Exactly solvable pieces for the mixed-spin (2, 1/2) Heisenberg model on a bond-depleted body-centred cubic lattice, J = (1, 1/2)

Spins 2 (A sites) and 1/2 (B sites) sit on an infinite body-centred cubic lattice with 1/3 of its bonds removed. Its 3D cell has three sites (A, B1, B2), and B1(−1,0,0) is B1 shifted by (−1,0,0) cells. Each cell's eight bonds form two symmetry classes:
class 1, J₁ = 1: A–B1, A–B1(−1,0,0), A–B1(0,1,0), A–B2, A–B2(1,0,0), A–B2(0,−1,0) (making sheets)
class 2, J₂ = 1/2: B1–B1(0,0,1), B2–B2(0,0,1) (making chains)
H = Σ J Sᵢ·Sⱼ counts each bond once, with ħ = 1. Bound the ground-state energy per site, e.

Decimal bounds are rounded outwards (lower ones down, upper ones up). Gaps and percentages come from the printed numbers.

Let cₖ be the mean of ⟨S·S⟩ over class k. The classes have 2 and 2/3 bonds per site, so e = 2c₁ + (1/3)c₂. An operator inequality on a small piece, averaged over its symmetry copies, constrains c₁ and c₂ in any state. Minimizing e under such constraints gives a lower bound. A piece's sites are numbered as listed, and a sum of spins shares its letter with its quantum number.

Single bonds allow −3/2 ≤ c₁ ≤ 1 for spins 1/2 and 2 and −3/4 ≤ c₂ ≤ 1/4 for spins 1/2 and 1/2, so e ≥ −13/4, with the optimum c = (−3/2, −3/4).

Stars.
(a) On the three-arm star {B1, A, A(1,0,0), A(0,−1,0)}, K = S₂+S₃+S₄ and T = S₁+K give S₁·K = (1/2)T(T+1) − (1/2)K(K+1) − 3/8, with minimum −7/2 at (K, T) = (6, 11/2) (next −3 at (5, 9/2), then −5/2 at (4, 7/2)). Its three bonds of class 1 give 3c₁ ≥ −7/2, which the last optimum's −9/2 violates.
(b) On the four-arm star {B1, B1(0,0,1), A, A(1,0,0), A(0,−1,0)}, K = S₂+S₃+S₄+S₅ and T = S₁+K give S₁·K = (1/2)T(T+1) − (1/2)K(K+1) − 3/8, with minimum −15/4 at (K, T) = (13/2, 6) (next −13/4 at (11/2, 5), then −11/4 at (9/2, 4)). Its bonds 1–3, 1–4, 1–5 (class 1) and 1–2 (class 2) give 3c₁ + c₂ ≥ −15/4, which the last optimum's −21/4 violates.
By (a) and (b), e = (1/3)(3c₁) + (1/3)(3c₁ + c₂) ≥ −7/6 − 5/4 = −29/12, now at c = (−7/6, −1/4).

Complete multipartite pieces.
(c) On the square {B1, B2(1,0,0), A, A(1,0,0)} (opposite corners first), K = S₁+S₂, L = S₃+S₄ and T = K+L give K·L = (1/2)T(T+1) − (1/2)L(L+1) − (1/2)K(K+1), with minimum −5 at (K, L, T) = (1, 4, 3) (next −4 at (1, 3, 2)). Its four bonds of class 1 give 4c₁ ≥ −5, which the last optimum's −14/3 satisfies.
They gain nothing, as c = (−7/6, −1/4) still satisfies the one inequality kept for these pieces.

Trial states give upper bounds.
Put B1 and B2 down and A up, reversing with each step along the third axis. Then 6 of 6 and 2 of 2 bonds are antiparallel, so c = (−1, −1/4) and e ≤ −25/12 < −2.0833.
On each antiparallel bond of class 1, with i up and j down, now apply exp(−2iθ SˣᵢSʸⱼ), and write s = sin θ, u = cos θ. These gates commute, and a partner of spin S shortens a site's mean spin by u^(2S). Summing 2S over a site's partners gives m = 6 (A) and 12 (B1, B2). With g = uᵐ⁻¹, a gated bond's ⟨S·S⟩ is multiplied by gᵢgⱼ + s(gᵢ + gⱼ), and any other's by u^(2S) for each partner that its ends don't share:
  c₁ = −u¹⁶ − su⁵ − su¹¹
  c₂ = −(1/4)u²⁴
At s = 0.11, c ≈ (−1.11678, −0.21602) and e ≤ −2.3055.

Each row keeps the pieces above it, except in the last column. Gaps run from the exact fractions above to the −2.3055 of the gated state, relative to its magnitude.
pieces added | inequalities kept for these pieces (the strongest for each left side) | e ≥ | gap | e ≥ from these and single bonds
single bonds | 4 | −3.2500 | 41% | −3.2500
stars | 7 | −2.4167 | 4.8% | −2.4167
complete multipartite pieces | 1 | −2.4167 | 4.8% | −2.7500
The last column also rests on:
  for complete multipartite pieces, e = (1/3)c₂ + (1/2)(4c₁) ≥ −1/4 − 5/2 = −11/4
Of the inequalities kept in all rows together, five aren't printed above, as no bound in the table needs them.

So −2.4167 ≤ e ≤ −2.3055. The gated state leaves slack 0.1497 in (a) and 0.1836 in (b). Multiplied by 1/3 and 1/3, that is 45% and 55% of the gap of 0.1112. With e ≤ −2.3055, the inequalities above force −1.167 ≤ c₁ ≤ −1.055; −0.584 ≤ c₂ ≤ 0.084. Separable pairs have c₁ ≥ −1, so there are entangled bonds in class 1.